Quantum bond vibrations in a C₁₈H₁₆²⁺ skeleton with one six-membered ring and one eight-membered ring

In a Su–Schrieffer–Heeger model without Coulomb terms, 16 π electrons in all, each of spin ½, move on 18 carbon atoms, bonded along 1–2–3–4–5–6–7–8–9–10–11–12–13–14–15–16–17–18–7, 8–13. The one-electron matrix h has −t on each of the 19 bonds, and each t is the coordinate of its own untruncated oscillator, with the potential (t − 1)²/κ and the quantum ω. In units of an unstrained bond's hopping, κ = 0.5 and ω = 0.2. Enclose the ground energy E, counted from the free oscillators' zero-point energy.

Bounds are rounded outwards (lower ones down, upper ones up), and both terms of a bond's energy are rounded so as to lower it. The tables' gaps come from the printed numbers.

At t = 1, det(x + h) = x¹⁸ − 19x¹⁶ + 148x¹⁴ − 615x¹² + 1481x¹⁰ − 2095x⁸ + 1675x⁶ − 676x⁴ + 102x² − 1. The occupied Hückel levels are −2.347, −1.890, −1.748, −1.631, −1.300, −1.162, −0.920, −0.555, which before rounding give −23.105. A Lewis structure that doubles 1–2, 3–4, 5–6, 7–18, 8–13, 9–10, 11–12, 14–15, at t = 1.5, gives E ≤ −8·2.5 = −20.

At any geometry the electrons' energy is at least −tr|X| − 2μ, with X = h − μ, and tr|X| ≤ tr(A + XA⁻¹X)/2 for every matrix A > 0. That is quadratic in the t's, so H lies above a set of softened harmonic oscillators. For μ = 0 and a diagonal A, each atom adds −A/2. A bond gains −ct², with c the mean of 1/A on its two atoms, and its ground energy is −c/(1 − κc) + (ω/2)(√(1 − κc) − 1).
A = 2, as in McClelland's bound, gives E ≥ −18·1 − 19(0.6667 + 0.0134) = −30.9219. Better, take A = 1.4 on the one atom with one bond, 1.9 on the 14 atoms with two bonds and 2.3 on the three atoms with three bonds:
one bond of type 1–2: c = 165/266, 1 − κc = 367/532, energy −0.8992 − 0.017
eleven bonds of type 2–2: c = 10/19, 1 − κc = 14/19, energy −0.7143 − 0.0142
five bonds of type 2–3: c = 210/437, 1 − κc = 332/437, energy −0.6326 − 0.0129
two bonds of type 3–3: c = 10/23, 1 − κc = 18/23, energy −0.5556 − 0.0116
So E ≥ −(1·1.4 + 14·1.9 + 3·2.3)/2 − 1·0.9162 − 11·0.7285 − 5·0.6455 − 2·0.5672 = −30.7416.

From above, relaxing the bonds to t = 1 + κp, with p the bond order, moves the levels to −3.00, −2.48, −2.30, −2.12, −1.70, −1.53, −1.24, −0.79, at an elastic cost of 3.615. From the unrounded levels, that determinant gives E ≤ −26.706, and mixing in states with one phonon and one electron–hole pair gives E ≤ −26.807 (40 ms). The unrounded levels' HOMO–LUMO gap goes from 0.452 to 0.665. The tables give upper minus lower bound relative to the upper bound's gain over Hückel, here 3.702. The choice A = |X|, with μ at the Fermi level, makes the inequality exact at one geometry. At the relaxed one its diagonal is 1.31, 1.83, 1.66, 1.73, 1.70, 1.68, 1.97, 1.98, 1.73, 1.75, 1.76, 1.71, 2.03, 1.62, 1.73, 1.67, 1.72, 1.65. The first two rows are worked above, and each later bound is a separate certificate with a full matrix A.
A | E ≥ | gap
a number | −30.9219 | 111%
by number of bonds | −30.7416 | 106%
|X| with every t ≈ 1.30 | −27.346 | 15%
|X| at the relaxed geometry | −27.211 | 11%
optimized (30 ms) | −27.178 | 10%

At the relaxed geometry the comparison potential touches the true one and is convex, so for classical nuclei that geometry is the global minimum (to 10⁻⁶ in energy). The optimized A leaves frequencies of 0.63 to 0.88 times ω. Against the determinant it loses 0.472, 5.4% of that in the potential's minimum and 94.6% in zero-point energy, while the phonon admixture gains 0.101. Uncertified:
bonds | Hückel p | relaxed t | mean t in the lower bound
1–2 | 0.83 | 1.44 | 1.42
2–3 | 0.53 | 1.23 | 1.24
3–4 | 0.69 | 1.37 | 1.35
4–5 | 0.60 | 1.28 | 1.28
5–6 | 0.65 | 1.34 | 1.33
6–7 | 0.60 | 1.30 | 1.28
7–8 | 0.44 | 1.22 | 1.21
7–18 | 0.50 | 1.24 | 1.25
8–9 | 0.61 | 1.31 | 1.30
8–13 | 0.49 | 1.25 | 1.24
9–10 | 0.68 | 1.34 | 1.34
10–11 | 0.62 | 1.31 | 1.30
11–12 | 0.69 | 1.35 | 1.34
12–13 | 0.58 | 1.29 | 1.28
13–14 | 0.52 | 1.26 | 1.25
14–15 | 0.64 | 1.32 | 1.32
15–16 | 0.63 | 1.32 | 1.31
16–17 | 0.57 | 1.27 | 1.28
17–18 | 0.69 | 1.36 | 1.34

one change | range of relaxed t | E ≥, relaxed A | E ≥, optimized A | E ≤ | gap
ω = 0.03 | as above | −26.782 | −26.781 | −26.723 | 1.6%
ω = 0.3 | as above | −27.464 | −27.396 | −26.849 | 15%
ω = 0.5 | as above | −27.969 | −27.810 | −26.922 | 23%
ω = 1 | as above | −29.231 | −28.757 | −27.062 | 43%
κ = 0.1 | 1.04 to 1.08 | −23.936 | −23.934 | −23.848 | 12%
κ = 0.2 | 1.09 to 1.17 | −24.761 | −24.754 | −24.590 | 11%
κ = 0.3 | 1.13 to 1.26 | −25.581 | −25.567 | −25.330 | 11%
κ = 1.2 | 1.45 to 2.10 | unstable | −32.749 | −31.976 | 8.7%
κ = 1.5 | 1.51 to 2.40 | unstable | −35.136 | −34.199 | 8.4%